OH⁸⁺ at a bond length of 1, lowest δ state: bounding the mean inverse distance from the nucleus of charge 1 from both sides by a moment bootstrap

An electron moves around two fixed nuclei on the z axis: A, of charge 8, at z = −0.5, and B, of charge 1, at z = 0.5. Its distances are a from A and b from B. E is the lowest level with angular momentum 2 about the z axis. In atomic units, without the constant Coulomb energy between A and B,
  H = −∇²/2 + V, with V = −8/a − 1/b.
Take it as known from a trial state that E ≤ −4.24244. The trial state's other means are not bounds, however. The task is to bound the mean inverse distance from the nucleus of charge 1 in the exact state, without a basis set.

Use the prolate spheroidal coordinates λ = a + b and μ = a − b, and let p = λ² − μ², so that λ ≥ 1, −1 ≤ μ ≤ 1 and V = 14μ/p − 18λ/p. The lowest state is unique and has no nodes beyond those that its symmetry forces, so it is χ times a function of λ and μ, where χ = (x + iy)². As ∇²χ = 0, ∇²(χf) = χΔf, where Δf = ∇²f + 2∇χ·∇f/χ. Then
  |∇λ|² = 4(λ² − 1)/p, |∇μ|² = 4(1 − μ²)/p, ∇λ·∇μ = 0, Δλ = 24λ/p, Δμ = −24μ/p.
The quantity to bound is the mean of O = 2λ/p + 2μ/p. In the trial state, which comes from a large variational calculation, this mean is about 0.7068 (computed).

Let ψ be the lowest state, ⟨X⟩ the mean of X with weight |ψ|², and g = ∇ ln(ψ/χ). For any function f, ⟨f(H − E)⟩ = 0, which after integrating by parts reads
  ⟨f|g|²/2 + f(V − E) − Δf/4⟩ = 0.
For any vector field Y, integrating by parts gives
  ⟨Y·g + div Y/2⟩ = 0,
where div includes the weight |χ|², so that div(h∇v) = ∇h·∇v + hΔv. Here Y and ∇f must stay bounded near the charges, have no jumps, and grow at most like a power, so that no boundary term is left. The bootstrap keeps a few of these identities, forgets that they come from a wave function, and allows any probability distribution of the configuration and of g that satisfies them. The bound is the most extreme mean of any allowed distribution. An identity that this distribution already satisfies can't improve it alone. One that it violates may not either, if other distributions tie with it. To prove a bound, add the identities with multipliers, so that f and Y become sums. Completing the square in g gives
  ⟨f(V − E) − Δf/4 + div Y/2 − |Y|²/(2f)⟩ ≤ 0, provided that f ≥ 0.
As f ≥ 0, this stays true with E raised to −4.24244. Call the function in these brackets U. Then if O + U ≥ C everywhere, ⟨O⟩ ≥ C, and if O − U ≤ C everywhere, ⟨O⟩ ≤ C. “Proved” means that this was verified rigorously for all configurations by Bernstein subdivision. Proved bounds are rounded outwards. Limits are for ε → 0⁺, and a vanishing probability can still add to a mean that is large there. The distributions are rounded, so they meet even the kept identities only to within about 3% of their terms.

Each round scans a list of 26 simple identities for single additions, taking each f with its matching Y. It also looks for groups, by adding all the identities up to some degree and, if they gain, dropping the least useful in turn. It sets aside additions that gain too little, are numerically doubtful, or would bring more than 6 new identities or 14 in all. Of the rest it keeps the one with the largest estimate of ln(old gap/new gap)/(n + 1), even if another has a better bound. Here n is the number of identities added, and the gap is to the trial state's mean of O. Any other additions shown are picked afterwards, and only if their bounds are worse and don't nearly tie. The tests on the distributions also come afterwards, and play no part in the choice.

First the lower bound. Start with (1) and (2):
  (1) f = 1: ⟨|g|²⟩/2 + 14⟨μ/p⟩ − 18⟨λ/p⟩ − E = 0.
  (2) Y = ∇λ: ⟨∇λ·g⟩ + 12⟨λ/p⟩ = 0.
These alone give nothing beyond the range of O itself (computed).

Round 1. Some of the candidate identities:
  (3) Y = μ∇λ: ⟨μ∇λ·g⟩ + 12⟨λμ/p⟩ = 0.
  (4) Y = λ∇μ: ⟨λ∇μ·g⟩ − 12⟨λμ/p⟩ = 0.
  (5) f = μ: ⟨μ|g|²⟩/2 + 6⟨μ/p⟩ − 18⟨λμ/p⟩ + 14⟨μ²/p⟩ − E⟨μ⟩ = 0.
  (6) Y = ∇μ: ⟨∇μ·g⟩ − 12⟨μ/p⟩ = 0.
Adding identities to those kept so far would give (computed):
  (3): no gain (meaning under about 1% of what is left to gain)
  (4): no gain
  (3) and (5): no gain
  (6): ⟨O⟩ ≥ 0.69
Keep (6). With f = 0.9997 and Y = 1.333∇λ + 1.333∇μ, ⟨O⟩ ≥ 0.6863 is proved.
The allowed distribution with the smallest ⟨O⟩ is about this one (computed), which no wave function has:
  probability 0.886 at λ = 6, μ = 1 (on the axis, 2.5 from B), with g = −1.33∇λ − 1.33∇μ
  probability 0.061 at λ = 1, μ = 0 (between A and B, in the midplane), with g = −1.33∇λ − 1.33∇μ
  probability 0.053 at λ = 1, μ = 0.5 (between A and B, 0.25 from B), with g = −1.33∇λ − 1.33∇μ
  probability 0.22ε at λ = 1, μ = ε − 1 (at A), with g = −1.33∇λ − 1.33∇μ

Round 2. Some of the candidate identities, tested on this distribution with E = −4.24244:
  (7) f = λ: ⟨λ|g|²⟩/2 − 6⟨λ/p⟩ − 18⟨λ²/p⟩ + 14⟨λμ/p⟩ − E⟨λ⟩ = 0.
    Here the left side is 19.2 − 2.4 − 20.8 + 1.1 + 23.0 ≈ 20.1.
  (8) Y = λ∇λ: ⟨λ∇λ·g⟩ + 14⟨λ²/p⟩ − 2⟨1/p⟩ = 0.
    Here the left side is −28.3 + 16.1 − 0.5 ≈ −12.7.
  (5) as above.
    Here the left side is 3.23 − 0.30 − 1.39 + 2.14 + 3.87 ≈ 7.55.
  (3) as above.
    Here the left side is −4.71 + 0.93 ≈ −3.78.
  (9) Y = μ∇μ: ⟨μ∇μ·g⟩ + 2⟨1/p⟩ − 14⟨μ²/p⟩ = 0.
    Here the left side is −0.14 + 0.53 − 2.14 ≈ −1.75.
  (4) as above.
    Here the left side is −0.606 − 0.927 ≈ −1.533.
Adding identities to those kept so far would give (computed):
  (7) and (8): no gain
  (3) and (5): no gain
  (3), (4), (5), (7), (8) and (9): ⟨O⟩ ≥ 0.7031
Keep (3), (4), (5), (7), (8) and (9). Leaving one of them out would give, for example (computed):
  (3), (5), (7), (8) and (9) alone: ⟨O⟩ ≥ 0.6890
  (3), (4), (5), (7) and (9) alone: ⟨O⟩ ≥ 0.6883
With f = 1.0974 + 0.149λ − 0.2348μ and Y = (1.5332 + 0.217λ − 0.347μ)∇λ + (1.28 + 0.2λ − 0.33μ)∇μ, ⟨O⟩ ≥ 0.703 is proved.
The allowed distribution with the smallest ⟨O⟩ is about this one (computed), which no wave function has:
  probability 0.686 at λ = 2.25, μ = −0.23 (1.0 from A), with g = −1.41∇λ − 1.21∇μ
  probability 0.21 at λ = 3.9, μ = −1 (on the axis, 1.5 from A), with g = −1.43∇λ − 1.25∇μ
  probability 0.09 at λ = 4.33, μ = 0.87 (1.7 from B), with g = −1.41∇λ − 1.21∇μ
  probability 0.008 at λ = 2.7, μ = 0 (in the midplane), with g = −1.41∇λ − 1.21∇μ
  probability 0.006 at λ = 1, μ = −0.8 (between A and B, 0.10 from A), with g = −1.41∇λ − 1.22∇μ
  probability 0.024ε at λ = 1/ε + 1, μ = 0 (far away, in the midplane), with g = −1.46∇λ − 1.34∇μ

Round 3. Some of the candidate identities, tested on this distribution with E = −4.24244:
  (10) f = λ²: ⟨λ²|g|²⟩/2 + 2⟨1/p⟩ − 14⟨λ²/p⟩ − 18⟨λ³/p⟩ + 14⟨λ²μ/p⟩ − E⟨λ²⟩ = 0.
    Here the left side tends to +∞.
  (11) Y = λ²∇λ: ⟨λ²∇λ·g⟩ + 16⟨λ³/p⟩ − 4⟨λ/p⟩ = 0.
    Here the left side tends to −∞.
  (12) Y = μ²∇λ: ⟨μ²∇λ·g⟩ + 12⟨λμ²/p⟩ = 0.
    Here the left side is −1.75 + 1.21 ≈ −0.54.
  (13) Y = λμ∇λ: ⟨λμ∇λ·g⟩ + 14⟨λ²μ/p⟩ − 2⟨μ/p⟩ = 0.
    Here the left side is 4.42 − 4.42 + 0.11 ≈ 0.11.
Adding identities to those kept so far would give (computed):
  (10) and (11): no gain
  (12): ⟨O⟩ ≥ 0.7056
  (13): no gain
Keep (12). With f = 1.0617 + 0.18951λ − 0.1766μ and Y = (1.5014 + 0.276λ − 0.2654μ − 0.012μ²)∇λ + (1.2885 + 0.24λ − 0.26μ)∇μ, ⟨O⟩ ≥ 0.70557 is proved.
The allowed distribution with the smallest ⟨O⟩ is about this one (computed), which no wave function has:
  probability 0.479 at λ = 2.88, μ = −0.36 (1.3 from A), with g = −1.43∇λ − 1.24∇μ
  probability 0.3 at λ = 2.5, μ = 0.1 (1.2 from B), with g = −1.43∇λ − 1.23∇μ
  probability 0.19 at λ = 2.5, μ = −0.84 (0.83 from A), with g = −1.43∇λ − 1.25∇μ
  probability 0.031 at λ = 1, μ = −0.35 (between A and B, 0.33 from A), with g = −1.42∇λ − 1.23∇μ
  probability 0.16ε at λ = 1/ε + 1, μ = 0 (far away, in the midplane), with g = −1.46∇λ − 1.27∇μ

Round 4. Some of the candidate identities, tested on this distribution with E = −4.24244:
  (14) Y = λμ∇μ: ⟨λμ∇μ·g⟩ + 2⟨λ/p⟩ − 14⟨λμ²/p⟩ = 0.
    Here the left side is 0.36 + 0.82 − 1.23 ≈ −0.05.
  (15) f = λμ: ⟨λμ|g|²⟩/2 + 14⟨λμ²/p⟩ − 18⟨λ²μ/p⟩ − E⟨λμ⟩ = 0.
    Here the left side is −3.33 + 1.23 + 6.07 − 3.53 ≈ 0.44.
  (13) as above.
    Here the left side is 4.34 − 4.72 + 0.11 ≈ −0.27.
  (16) Y = μ²∇μ: ⟨μ²∇μ·g⟩ + 4⟨μ/p⟩ − 16⟨μ³/p⟩ = 0.
    Here the left side is −0.089 − 0.230 + 0.392 ≈ 0.073.
  (17) f = μ³: ⟨μ³|g|²⟩/2 − 6⟨μ/p⟩ + 24⟨μ³/p⟩ − 18⟨λμ³/p⟩ + 14⟨μ⁴/p⟩ − E⟨μ³⟩ = 0.
    Here the left side is −0.55 + 0.34 − 0.59 + 1.08 + 0.26 − 0.58 ≈ −0.04.
  (18) Y = μ³∇λ: ⟨μ³∇λ·g⟩ + 12⟨λμ³/p⟩ = 0.
    Here the left side is 0.723 − 0.721 ≈ 0.002.
  (10) as above.
    Here the left side tends to +∞.
  (11) as above.
    Here the left side tends to −∞.
  (19) f = μ²: ⟨μ²|g|²⟩/2 − 2⟨1/p⟩ + 14⟨μ²/p⟩ − 18⟨λμ²/p⟩ + 14⟨μ³/p⟩ − E⟨μ²⟩ = 0.
    Here the left side is 0.81 − 0.35 + 0.51 − 1.58 − 0.34 + 0.86 ≈ −0.09.
Adding identities to those kept so far would give (computed):
  (14): ⟨O⟩ ≥ 0.70591
  (13) and (15): ⟨O⟩ ≥ 0.70587
  (16): ⟨O⟩ ≥ 0.70579
  (14) and (16): ⟨O⟩ ≥ 0.70628
  (17) and (18): no gain
  (10) and (11): ⟨O⟩ ≥ 0.70570
  (19): ⟨O⟩ ≥ 0.70579
Keep (14) and (16). With f = 1.00922 + 0.190877λ − 0.24113μ and Y = (1.42632 + 0.278λ − 0.3534μ − 0.003μ²)∇λ + (1.1985 + 0.24λ − 0.31μ − 0.009λμ + 0.006μ²)∇μ, ⟨O⟩ ≥ 0.70625 is proved.

Now the upper bound. Start with (1) and (2).
With f = 0.142 and Y = 0.381∇λ, ⟨O⟩ ≤ 1.45 is proved.
The allowed distribution with the largest ⟨O⟩ is about this one (computed), which no wave function has:
  probability 1 at λ = 6, μ = 1 (on the axis, 2.5 from B), with g = −2.68∇λ
  probability 0.92ε at λ = 1, μ = ε − 1 (at A), with g = −2.68∇λ
  probability 0.51ε at λ = 1 + ε, μ = 1 (at B), with g = −2.68∇λ

Round 1. Some of the candidate identities, tested on this distribution with E = −4.24244:
  (3) as above.
    Here the left side is −10.7 − 0.4 ≈ −11.1.
  (6) as above.
    Here the left side is 0 + 2.12 ≈ 2.12.
  (9) as above.
    Here the left side is 0 + 1.5 − 10.4 ≈ −8.9.
  (12) as above.
    Here the left side is −10.7 + 10.6 ≈ −0.1.
  (7) as above.
    Here the left side is 86.2 − 5.3 − 31.4 − 0.5 + 25.5 ≈ 74.5.
  (8) as above.
    Here the left side is −64.3 + 24.4 − 1.5 ≈ −41.4.
Adding identities to those kept so far would give (computed):
  (3): no gain
  (6) and (9): ⟨O⟩ ≤ 0.78
  (9): ⟨O⟩ ≤ 0.88
  (12): no gain
  (6): ⟨O⟩ ≤ 1.24
  (7) and (8): no gain
Keep (6) and (9). With f = 0.81 and Y = 1.25∇λ + (0.8 − 0.2μ)∇μ, ⟨O⟩ ≤ 0.783 is proved.
The allowed distribution with the largest ⟨O⟩ is about this one (computed), which no wave function has:
  probability 0.92 at λ = 2.36, μ = −0.41 (0.98 from A), with g = −1.54∇λ − 1.09∇μ
  probability 0.08 at λ = 2.4, μ = 1 (on the axis, 0.70 from B), with g = −1.54∇λ − 0.741∇μ

Round 2. Some of the candidate identities, tested on this distribution with E = −4.24244:
  (7) as above.
    Here the left side is 10.4 − 2.7 − 18.8 − 1.7 + 10.0 ≈ −2.8.
  (8) as above.
    Here the left side is −12.5 + 14.6 − 0.4 ≈ 1.7.
  (4) as above.
    Here the left side is −1.46 + 1.49 ≈ 0.03.
  (19) as above.
    Here the left side is 1.06 − 0.37 + 0.64 − 1.94 + 0.07 + 1.00 ≈ 0.46.
  (12) as above.
    Here the left side is −1.30 + 1.29 ≈ −0.01.
  (3) as above.
    Here the left side is 1.47 − 1.49 ≈ −0.02.
  (10) as above.
    Here the left side is 24.6 + 0.4 − 14.6 − 44.5 − 4.1 + 23.7 ≈ −14.5.
Adding identities to those kept so far would give (computed):
  (4): no gain
  (3): no gain
  (7) and (8): no gain
  (4), (7), (8), (10), (12) and (19): ⟨O⟩ ≤ 0.723
Keep (4), (7), (8), (10), (12) and (19). Leaving one of them out would give, for example (computed):
  (4), (7), (8), (12) and (19) alone: ⟨O⟩ ≤ 0.764
  (4), (7), (8), (10) and (19) alone: ⟨O⟩ ≤ 0.740
With f = 1.9848 − 0.156λ + 0.005λ² + 0.05μ² and Y = (2.75 − 0.16λ + 0.08μ²)∇λ + (2.17 − 0.15λ − 0.22μ)∇μ, ⟨O⟩ ≤ 0.7233 is proved.
The allowed distribution with the largest ⟨O⟩ is about this one (computed), which no wave function has:
  probability 0.541 at λ = 2.08, μ = −0.27 (0.91 from A), with g = −1.44∇λ − 1.14∇μ
  probability 0.35 at λ = 3.65, μ = −0.32 (1.7 from A), with g = −1.46∇λ − 1.14∇μ
  probability 0.07 at λ = 4.2, μ = −1 (on the axis, 1.6 from A), with g = −1.47∇λ − 1.2∇μ
  probability 0.02 at λ = 1.9, μ = 1 (on the axis, 0.45 from B), with g = −1.44∇λ − 0.948∇μ
  probability 0.019 at λ = 1.5, μ = −1 (on the axis, 0.25 from A), with g = −1.43∇λ − 1.19∇μ

Round 3. Some of the candidate identities, tested on this distribution with E = −4.24244:
  (14) as above.
    Here the left side is 0.43 + 0.83 − 1.18 ≈ 0.08.
  (18) as above.
    Here the left side is 0.515 − 0.411 ≈ 0.104.
  (17) as above.
    Here the left side is −0.385 + 0.327 − 0.363 + 0.617 + 0.392 − 0.387 ≈ 0.201.
  (3) as above.
    Here the left side is 1.67 − 1.54 ≈ 0.13.
Adding identities to those kept so far would give (computed):
  (14): ⟨O⟩ ≤ 0.7217
  (17) and (18): ⟨O⟩ ≤ 0.7177
  (3): ⟨O⟩ ≤ 0.7215
Keep (17) and (18). Leaving one of them out would give, for example (computed):
  (18) alone: ⟨O⟩ ≤ 0.7224
  (17) alone: ⟨O⟩ ≤ 0.7212
With f = 2.4716 − 0.182λ + 0.0054λ² + 0.044μ² + 0.02μ³ and Y = (3.418 − 0.19λ + 0.07μ² + 0.03μ³)∇λ + (2.76 − 0.18λ − 0.25μ)∇μ, ⟨O⟩ ≤ 0.7181 is proved.
The allowed distribution with the largest ⟨O⟩ is about this one (computed), which no wave function has:
  probability 0.405 at λ = 2.24, μ = 0.02 (1.1 from B), with g = −1.43∇λ − 1.12∇μ
  probability 0.39 at λ = 3.85, μ = −0.53 (1.7 from A), with g = −1.45∇λ − 1.18∇μ
  probability 0.2 at λ = 1.82, μ = −0.64 (0.59 from A), with g = −1.42∇λ − 1.19∇μ
  probability 0.005 at λ = 1.9, μ = 1 (on the axis, 0.45 from B), with g = −1.43∇λ − 0.981∇μ

Round 4. Some of the candidate identities, tested on this distribution with E = −4.24244:
  (3) as above.
    Here the left side is 1.65 − 1.53 ≈ 0.12.
  (5) as above.
    Here the left side is −1.29 − 0.33 + 2.30 + 0.53 − 1.36 ≈ −0.15.
  (20) Y = λ²∇μ: ⟨λ²∇μ·g⟩ − 12⟨λ²μ/p⟩ = 0.
    Here the left side is −3.80 + 4.10 ≈ 0.30.
  (13) as above.
    Here the left side is 5.30 − 4.78 + 0.11 ≈ 0.63.
Adding identities to those kept so far would give (computed):
  (20): ⟨O⟩ ≤ 0.7163
  (3) and (5): ⟨O⟩ ≤ 0.7141
  (13): ⟨O⟩ ≤ 0.7164
Keep (3) and (5). Leaving one of them out would give, for example (computed):
  (3) alone: ⟨O⟩ ≤ 0.7164
  (5) alone: ⟨O⟩ ≤ 0.7166
With f = 2.3051 − 0.178λ + 0.265μ + 0.006λ² + 0.0615μ² + 0.023μ³ and Y = (3.187 − 0.181λ + 0.4μ + 0.09μ² + 0.034μ³)∇λ + (2.77 − 0.206λ + 0.097μ)∇μ, ⟨O⟩ ≤ 0.7145 is proved.

Together, 0.70625 ≤ ⟨O⟩ ≤ 0.7145.